Second-order bounds on the C3–S4 π bond order in thiazolo[5,4-d]thiazole

Thiazolo[5,4-d]thiazole, C₄H₂N₂S₂, has the SMILES c1nc2scnc2s1, whose order numbers its heavy atoms. It is held planar, with these (y, z) in Å and their images under (y, z) → (−y, −z): C1 (−0.23, 2.16), N2 (−1.23, 1.31), C3 (−0.69, 0.05), S4 (−1.36, −1.51). Hydrogens lie on the outer bisectors, with C–H = 1.09 Å. Ĥ is the Coulomb Hamiltonian of 10 π electrons (62 more are frozen) in 8 orbitals: π₁² π₂² π₃² π₄² π₅² of Hartree–Fock (RHF) in cc-pVDZ, and the 3 virtual π combinations closest to the STO-3G space. Its rounded integrals define a finite-basis problem, not the continuum one. Energies are in Eh, with totals counted from E(RHF) = −1056.576 Eh. The Fock levels are π₁ −0.616 (20% each on C3 and C7), π₂ −0.520 (20% each on C1 and C5), π₃ −0.441 (30% each on S4 and S8), π₄ −0.364 (31% each on S4 and S8), π₅ −0.325 (25% each on C3 and C7), π₆ 0.164 (25% each on C1 and C5), π₇ 0.254 (21% each on C1 and C5) and π₈ 0.332 (30% each on C3 and C7). Percentages are uncertified weights of orbitals on atoms and, below, of vectors in excitations i → a of the RHF determinant (only the largest are listed).

ψ is the lowest of 600 ¹Ag states (in C₂h), and A is the C3–S4 π bond order, ½(u†v + v†u) summed over spin, for their atomic p_x orbitals u and v, averaged over its C₂h images. Operators are projected on these states. Atomic orbitals are the valence STO-3G functions, projected on the active orbitals and Löwdin-orthogonalized. Enclose ⟨A⟩ in ψ with a width quadratic in the error of the trial states φ: configuration interaction truncated by excitation rank. A sharp floor under the second level may be used. Bounds are rounded outwards. Widths are taken from the printed bounds; other table entries, intermediate steps and diagnostics use unrounded values.

As exceptions, shares of the width and ratios quoted in the text come from the printed numbers. The bound s on the sine of φ's angle to ψ is rounded up.

The one-electron matrix of A has the rounded eigenvalues −0.25 (×2), 0 (×4), 0.25 (×2). Filling the unrounded ones from either end with 5 pairs gives A₋ = −1 ≤ A ≤ A₊ = 1. The second ¹Ag level (45% π₅ → π₇), rounded down, is β = 0.225. A verified Cholesky factorization of Ĥ − β plus a rank-one term proves that only ψ lies below it (this step needs the whole matrix, and is not timed below). Let E and a be the means in φ, r = (Ĥ − E)φ, σ = ‖r‖ and f = (A − a)φ. By Temple and Eckart, the sine of φ's angle to ψ is at most s = σ/√(σ² + (β − E)²).

For x ⊥ φ, subtracting [Ĥ, |x⟩⟨φ| − |φ⟩⟨x|] from A leaves ⟨A⟩ unchanged since ψ is an eigenstate (the hypervirial theorem). In φ, the mean becomes a′ = a − 2⟨r, x⟩ and the spread ρ = ‖f − Kx‖, where K is Ĥ − E projected off φ. Splitting ψ along and across φ then puts ⟨A⟩ between a′ ∓ 2sρ + s²(A∓ − a′ ∓ 2σ‖x‖), and solving Kx ≈ f removes the term linear in s.

CISDTQ has E = −0.0757 and σ = 0.01292, so s = 0.01292/√(0.01292² + 0.3007²) ≈ 0.0430. It has a = 0.35983, ‖f‖ = 0.2940 and ⟨r, f⟩ = 5.06×10⁻⁷. On f, K has mean 0.55887 and root mean square 0.59950, so the best multiple is x = (0.55887/0.59950²) f = 1.55 f, with ρ = 0.2940×√(1 − (0.55887/0.59950)²) ≈ 0.106. With x minimizing ρ among m vectors f, Kf, …:
m | ms | ρ | ‖x‖ | a′ | 2sρ | lower | upper
0 | – | 0.294 | 0 | 0.35983 | 0.0252 | 0.332 | 0.387
1 | 2 | 0.106 | 0.457 | 0.35983 | 0.00913 | 0.348 | 0.371
2 | 5 | 0.0427 | 0.567 | 0.35972 | 0.00367 | 0.353 | 0.365
4 | 8 | 0.0150 | 0.601 | 0.35977 | 0.00129 | 0.3559 | 0.3623
8 | 12 | 0.00154 | 0.611 | 0.35977 | 0.000132 | 0.3571 | 0.3612
16 | 17 | 1.07×10⁻⁵ | 0.611 | 0.35977 | 9.16×10⁻⁷ | 0.3572 | 0.3610

At m = 8 the bounds are 0.35977 − 0.000132 − 0.00184×(1.360 + 0.016) and 0.35977 + 0.000132 + 0.00184×(0.640 + 0.016). The two terms in ρ are then 6.4% of the width, against 92% at m = 0. The last x is 35% π₃ → π₈, 21% π₅ → π₇ and 8.8% π₂ → π₈, and its largest contributions to a′ − a are 1.6×10⁻⁵ (π₂² π₃ π₅² → π₆² π₇² π₈), −1.3×10⁻⁵ (π₂² π₃ π₄ π₅ → π₆² π₇² π₈) and −9.5×10⁻⁶ (π₁² π₂² π₅² → π₆² π₇² π₈²).

Diagonalization gives 0.3598, from which these errors are counted. Each row uses the first m within 15% of its best width (before clipping to A's range), and the last column divides its width by 0.0115, the distance from RHF's 0.3713 to the uncertified true 0.3598 (A₋ or A₊ marks a bound no better than that):
φ | dimension | σ | s | error of a | of the last a′ | width at m = 0 | m used | lower | upper | relative width
RHF | 1 | 0.249 | 0.743 | 0.012 | 0.0085 | 1.9 | 2 | −0.7 | A₊ | 150
CISD | 72 | 0.0807 | 0.263 | 0.0020 | 0.00052 | 0.45 | 4 | 0.25 | 0.43 | 16
CISDT | 236 | 0.0770 | 0.252 | 0.0017 | 0.00045 | 0.43 | 4 | 0.26 | 0.42 | 14
CISDTQ | 461 | 0.0129 | 0.0430 | 6.7×10⁻⁵ | 7.2×10⁻⁶ | 0.055 | 8 | 0.3571 | 0.3612 | 0.36
CISDTQ5 | 572 | 0.0109 | 0.0364 | 3.8×10⁻⁵ | 4.8×10⁻⁶ | 0.046 | 8 | 0.3578 | 0.3608 | 0.26

From CISD to CISDTQ5, s falls 7.2-fold, the plain width 9.8-fold and the corrected one 60-fold. The RHF value, 0.37128, is first excluded by CISDTQ, and CISDTQ5 proves that correlation in this space lowers ⟨A⟩ by 0.0104 to 0.0135. Of the uncertified shift, −0.0115, changes of occupation (chiefly π₂ −0.043, π₅ −0.073, π₆ +0.080, π₇ +0.063 and π₈ +0.051) supply −0.0111. The other −0.0004 is off-diagonal, A_pq times the density matrix, with its largest terms from π₄–π₅ (2×0.140×(−0.0213) ≈ −0.0060), π₁–π₄ (2×0.128×0.0211 ≈ 0.0054) and π₂–π₆ (2×0.0624×0.0229 ≈ 0.0029).